N–D stretches of hydrazine, deuterated, with 2 quanta

In hydrazine (SMILES NN), with the dihedral (lone pair)–N–N–(lone pair) near 180°, take 2 N–D bonds that share their N atom (with D in place of H), namely those of one ND₂ group, and no other motion. With Δrᵢ a bond's extension and Morse parameters a = 2.19 Å⁻¹, let xᵢ = aᵢΔrᵢ ∈ ℝ, pᵢ = −i∂/∂xᵢ and yᵢ = 1 − exp(−xᵢ). Masses, angles and B3LYP/def2-SVP force constants, rounded, give in cm⁻¹

H = 45.9(p₁² + p₂²) − 2.37p₁p₂ + 35100(y₁² + y₂²) − 220y₁y₂.

With eigenvalues E₀ ≤ E₁ ≤ … counted by multiplicity, enclose the cluster E₃ to E₅, in which the bonds share 2 quanta. All claims are about this model, not about experiment.

Bounds, including derived ones and the highest Ritz value, are rounded outwards (lower ones down, upper ones up), and the fraction paid for each cross term is rounded up. Percentages come from the printed numbers.

Uncoupled, the Morse levels are 2538.574(v + ½) − 45.9(v + ½)². In products of those states the cluster's diagonal energies are 7317.0 for |20⟩, |02⟩; 7408.5 for |11⟩. Moving one quantum gives elements such as ⟨20|H|11⟩ = −47.7; for harmonic bonds 1 and 2 with a single quantum it would be −1.185·27.65 − 110/27.65 = −36.7, where 27.65 is √(35100/45.9). The eigenvalues of this block are the usual local-mode estimate, and are not bounds.

To count levels, pay for each cross term out of its two squares (2|ab| ≤ a² + b²). That leaves 0.974 of the pᵢ² terms and 0.996 of the yᵢ² terms, so H is at least a sum of Morse oscillators with levels 2500.340(v + ½) − 44.7066(v + ½)². It gives E₃ ≥ 7210.4, which is 69.3 too low. But it has just 6 states with at most 2 quanta, and the lowest of the others, |03⟩, proves E₆ ≥ 9442.5.

That is 1998 above the highest Ritz value in those 6 products, 7444.19, so Temple's inequality, with that Ritz vector's variance, gives E₅ ≥ 7442.77. For the other levels it would divide by spacings inside the cluster. Lehmann's method needs only the outer gap: if (H − λ)(H − 9442.5) is negative on a j-dimensional space, then E_(6−j) > λ. The table gives the distance between Lehmann's and Ritz's bounds before rounding (but with their floating-point margins), for three levels and for the widest in the cluster, which is also given relative to the cluster's spread of 164.

quanta in the basis | functions | E₀ | E₃ | E₅ | widest | widest/spread | time
≤ 2 | 6 | 0.0082 | 1.2 | 1.4 | 1.4 | 0.85% | 20 ms
≤ 4 | 15 | 4.0×10⁻⁵ | 0.18 | 0.077 | 0.18 | 0.11% | 20 ms
≤ 6 | 28 | 4.4×10⁻⁷ | 0.0019 | 0.00080 | 0.0019 | 0.0012% | 20 ms
≤ 8 | 45 | 4.5×10⁻⁸ | 2.8×10⁻⁵ | 1.6×10⁻⁵ | 2.8×10⁻⁵ | 1.7×10⁻⁵% | 30 ms

The best enclosures are 2515.39289 ≤ E₀ ≤ 2515.39290 and the following. The last column is the Ritz state's weight on products with all quanta in one bond, uncertified.

level | enclosure | block's eigenvalue | which is | weight
E₃ | [7279.74506, 7279.74510] | 7280.223 | too high | 0.78
E₄ | [7317.74069, 7317.74072] | 7318.268 | too high | 1.00
E₅ | [7443.54900, 7443.54902] | 7444.062 | too high | 0.22

The same calculation encloses the lower clusters. The lowest 2 levels of a cluster span [69.529, 69.530] with 1 quantum and [37.995, 37.996] with 2. So for these N–D bonds the span provably shrinks from 1 to 2 quanta.

Gaps and ratios use the printed bounds unless stated. Intermediate decimals and uncertified values are each rounded from full precision.